An exotic atom with two τ⁻, three K⁻ and one π⁻ around a charge 6

Two τ⁻, three K⁻ and one π⁻, with masses rounded to 13, 7/2 and 1, move in the continuum around a fixed point charge, with Coulomb forces alone: H = Σ (pᵢ²/(2mᵢ) − 6/rᵢ) + Σ 1/rᵢⱼ. The τ⁻ are spin-½ fermions. The K⁻ are bosons. Bound the lowest energy E.

Final and intermediate bounds are rounded outwards (lower ones down, upper ones up). Gaps come from the printed bounds.

1. No repulsion. The 1s orbitals have exponents 78, 21 and 6 and energies −234, −63 and −18, so E ≥ −2·234 − 3·63 − 18 = −675.

2. Pair projections. By Cauchy–Schwarz, 1/rᵢⱼ is at least 1/⟨rᵢⱼ⟩ times the projector on both being in 1s. For 1s exponents a and b, ⟨r⟩ = 3/(2a) + 3/(2b) − (3a² + 7ab + 3b²)/(2(a + b)³). With lengths in units of 1/6:
τ⁻τ⁻: ⟨r⟩ = 35/(16·13) ≤ 0.1683, and 6/0.1683 ≥ 35.65
τ⁻K⁻: ⟨r⟩ = 3/26 + 3/7 − (3·13² + 7·13·(7/2) + 3·(7/2)²)/(2·(33/2)³) ≤ 0.4480, and 6/0.4480 ≥ 13.39
τ⁻π⁻: ⟨r⟩ = 3/26 + 3/2 − (3·13² + 7·13 + 3·1²)/(2·14³) ≤ 1.506, and 6/1.506 ≥ 3.98
K⁻K⁻: ⟨r⟩ = 35/(16·(7/2)) = 0.625, and 6/0.625 = 9.6
K⁻π⁻: ⟨r⟩ = 3/7 + 3/2 − (3·(7/2)² + 7·(7/2) + 3·1²)/(2·(9/2)³) ≤ 1.577, and 6/1.577 ≥ 3.80
Leaving 1s costs at least 175.5 for τ⁻, 47.2 for K⁻ and 13.5 for π⁻. The projectors commute, so it's enough to list the extra energy by how many of each species stay in 1s:
(2, 3, 1): 35.65 + 6·13.39 + 2·3.98 + 3·9.6 + 3·3.80 = 164.15
(2, 3, 0): 13.5 + 35.65 + 6·13.39 + 3·9.6 = 158.29
(2, 2, 1): 47.2 + 35.65 + 4·13.39 + 2·3.98 + 9.6 + 2·3.80 = 161.57
(2, 2, 0): 47.2 + 13.5 + 35.65 + 4·13.39 + 9.6 = 159.51
(2, 1, 1): 2·47.2 + 35.65 + 2·13.39 + 2·3.98 + 3.80 = 168.59
(2, 1, 0): 2·47.2 + 13.5 + 35.65 + 2·13.39 = 170.33
(2, 0, 1): 3·47.2 + 35.65 + 2·3.98 = 185.21
(2, 0, 0): 3·47.2 + 13.5 + 35.65 = 190.75
(1, 3, 1): 175.5 + 3·13.39 + 3.98 + 3·9.6 + 3·3.80 = 259.85
In all other cases the excitations alone cost more than the first row. The least is at (2, 3, 0), so E ≥ −675 + 158.29 ≥ −516.8.

3. A trial state. The orbital e^(−ar) has ⟨p²⟩ = a² and ⟨1/r⟩ = a, and repels e^(−br) by ab(a² + 3ab + b²)/(a + b)³. Use e^(−74r) for τ⁻, e^(−13r) for K⁻ and e^(−r) for π⁻, with opposite spins for the two τ⁻.
τ⁻: 74²/26 − 6·74 ≤ −233.3
K⁻: 13²/7 − 6·13 ≤ −53.8
π⁻: 1²/2 − 6 = −5.5
τ⁻τ⁻: ⟨1/r⟩ = 5·74/8 = 46.25
τ⁻K⁻: ⟨1/r⟩ = 74·13·(74² + 3·74·13 + 13²)/87³ ≤ 12.47
τ⁻π⁻: ⟨1/r⟩ = 74·(74² + 3·74 + 1²)/75³ ≤ 1.00
K⁻K⁻: ⟨1/r⟩ = 5·13/8 ≤ 8.13
K⁻π⁻: ⟨1/r⟩ = 13·(13² + 3·13 + 1²)/14³ ≤ 1.00
E ≤ −2·233.3 − 3·53.8 − 5.5 + 46.25 + 6·12.47 + 2 + 3·8.13 + 3 ≤ −483.0.

Result: −516.8 ≤ E ≤ −483.0. The gap is 17.6% of the trial energy's rise above step 1, 192. The trial orbitals correspond to charges of about 5.69 for τ⁻, 3.71 for K⁻ and 1.00 for π⁻. Step 2 is limited by the escape of one π⁻ from 1s, which saves 5.86 against (2, 3, 1).

Second case. Two τ⁻, three K⁻ and one π⁻, with masses rounded to 13, 7/2 and 1, move in the continuum around a fixed point charge, with Coulomb forces alone: H = Σ (pᵢ²/(2mᵢ) − 8/rᵢ) + Σ 1/rᵢⱼ.

1. No repulsion. The 1s orbitals have exponents 104, 28 and 8 and energies −416, −112 and −32, so E ≥ −2·416 − 3·112 − 32 = −1200.

2. Pair projections. With lengths in units of 1/8:
τ⁻τ⁻: ⟨r⟩ = 35/(16·13) ≤ 0.1683, and 8/0.1683 ≥ 47.53
τ⁻K⁻: ⟨r⟩ = 3/26 + 3/7 − (3·13² + 7·13·(7/2) + 3·(7/2)²)/(2·(33/2)³) ≤ 0.4480, and 8/0.4480 ≥ 17.85
τ⁻π⁻: ⟨r⟩ = 3/26 + 3/2 − (3·13² + 7·13 + 3·1²)/(2·14³) ≤ 1.506, and 8/1.506 ≥ 5.31
K⁻K⁻: ⟨r⟩ = 35/(16·(7/2)) = 0.625, and 8/0.625 = 12.8
K⁻π⁻: ⟨r⟩ = 3/7 + 3/2 − (3·(7/2)² + 7·(7/2) + 3·1²)/(2·(9/2)³) ≤ 1.577, and 8/1.577 ≥ 5.07
Leaving 1s costs at least 312 for τ⁻, 84 for K⁻ and 24 for π⁻.
(2, 3, 1): 47.53 + 6·17.85 + 2·5.31 + 3·12.8 + 3·5.07 = 218.86
(2, 3, 0): 24 + 47.53 + 6·17.85 + 3·12.8 = 217.03
(2, 2, 1): 84 + 47.53 + 4·17.85 + 2·5.31 + 12.8 + 2·5.07 = 236.49
(2, 2, 0): 84 + 24 + 47.53 + 4·17.85 + 12.8 = 239.73
(2, 1, 1): 2·84 + 47.53 + 2·17.85 + 2·5.31 + 5.07 = 266.92
(2, 1, 0): 2·84 + 24 + 47.53 + 2·17.85 = 275.23
(1, 3, 1): 312 + 3·17.85 + 5.31 + 3·12.8 + 3·5.07 = 424.47
In all other cases the excitations alone cost more than the first row. The least is at (2, 3, 0), so E ≥ −1200 + 217.03 ≥ −983.0.

3. A trial state. Use e^(−100r) for τ⁻, e^(−20r) for K⁻ and e^(−3r) for π⁻, with opposite spins for the two τ⁻.
τ⁻: 100²/26 − 8·100 ≤ −415.3
K⁻: 20²/7 − 8·20 ≤ −102.8
π⁻: 3²/2 − 8·3 = −19.5
τ⁻τ⁻: ⟨1/r⟩ = 5·100/8 = 62.5
τ⁻K⁻: ⟨1/r⟩ = 100·20·(100² + 3·100·20 + 20²)/120³ ≤ 18.99
τ⁻π⁻: ⟨1/r⟩ = 100·3·(100² + 3·100·3 + 3²)/103³ ≤ 3.00
K⁻K⁻: ⟨1/r⟩ = 5·20/8 = 12.5
K⁻π⁻: ⟨1/r⟩ = 20·3·(20² + 3·20·3 + 3²)/23³ ≤ 2.91
E ≤ −2·415.3 − 3·102.8 − 19.5 + 62.5 + 6·18.99 + 2·3.00 + 3·12.5 + 3·2.91 ≤ −929.8.

Result: −983.0 ≤ E ≤ −929.8. The gap is 19.7% of the trial energy's rise above step 1, 270.2. The trial orbitals correspond to charges of about 7.69 for τ⁻, 5.71 for K⁻ and 3.00 for π⁻. Step 2 is limited by the escape of one π⁻ from 1s, which saves 1.83 against (2, 3, 1).

Third case. Two τ⁻, three K⁻ and one π⁻, with masses rounded to 13, 7/2 and 1, move in the continuum around a fixed point charge, with Coulomb forces alone: H = Σ (pᵢ²/(2mᵢ) − 30/rᵢ) + Σ 1/rᵢⱼ.

1. No repulsion. The 1s orbitals have exponents 390, 105 and 30 and energies −5850, −1575 and −450, so E ≥ −2·5850 − 3·1575 − 450 = −16875.

2. Pair projections. With lengths in units of 1/30:
τ⁻τ⁻: ⟨r⟩ = 35/(16·13) ≤ 0.1683, and 30/0.1683 ≥ 178.2
τ⁻K⁻: ⟨r⟩ = 3/26 + 3/7 − (3·13² + 7·13·(7/2) + 3·(7/2)²)/(2·(33/2)³) ≤ 0.4480, and 30/0.4480 ≥ 66.9
τ⁻π⁻: ⟨r⟩ = 3/26 + 3/2 − (3·13² + 7·13 + 3·1²)/(2·14³) ≤ 1.506, and 30/1.506 ≥ 19.9
K⁻K⁻: ⟨r⟩ = 35/(16·(7/2)) = 0.625, and 30/0.625 = 48
K⁻π⁻: ⟨r⟩ = 3/7 + 3/2 − (3·(7/2)² + 7·(7/2) + 3·1²)/(2·(9/2)³) ≤ 1.577, and 30/1.577 ≥ 19.0
Leaving 1s costs at least 4387 for τ⁻, 1181 for K⁻ and 337 for π⁻.
(2, 3, 1): 178.2 + 6·66.9 + 2·19.9 + 3·48 + 3·19.0 = 820.4
(2, 3, 0): 337 + 178.2 + 6·66.9 + 3·48 = 1060.6
(2, 2, 1): 1181 + 178.2 + 4·66.9 + 2·19.9 + 48 + 2·19.0 = 1752.6
(1, 3, 1): 4387 + 3·66.9 + 19.9 + 3·48 + 3·19.0 = 4808.6
In all other cases the excitations alone cost more than the first row. The least is at (2, 3, 1), so E ≥ −16875 + 820.4 ≥ −16055.

3. A trial state. Use e^(−385r) for τ⁻, e^(−97r) for K⁻ and e^(−26r) for π⁻, with opposite spins for the two τ⁻.
τ⁻: 385²/26 − 30·385 ≤ −5849
K⁻: 97²/7 − 30·97 ≤ −1565
π⁻: 26²/2 − 30·26 = −442
τ⁻τ⁻: ⟨1/r⟩ = 5·385/8 ≤ 240.7
τ⁻K⁻: ⟨1/r⟩ = 385·97·(385² + 3·385·97 + 97²)/482³ ≤ 90.0
τ⁻π⁻: ⟨1/r⟩ = 385·26·(385² + 3·385·26 + 26²)/411³ ≤ 25.8
K⁻K⁻: ⟨1/r⟩ = 5·97/8 ≤ 60.7
K⁻π⁻: ⟨1/r⟩ = 97·26·(97² + 3·97·26 + 26²)/123³ ≤ 24.0
E ≤ −2·5849 − 3·1565 − 442 + 240.7 + 6·90.0 + 2·25.8 + 3·60.7 + 3·24.0 ≤ −15748.

Result: −16055 ≤ E ≤ −15748. The gap is 27.2% of the trial energy's rise above step 1, 1127. The trial orbitals correspond to charges of about 29.6 for τ⁻, 27.7 for K⁻ and 26.0 for π⁻.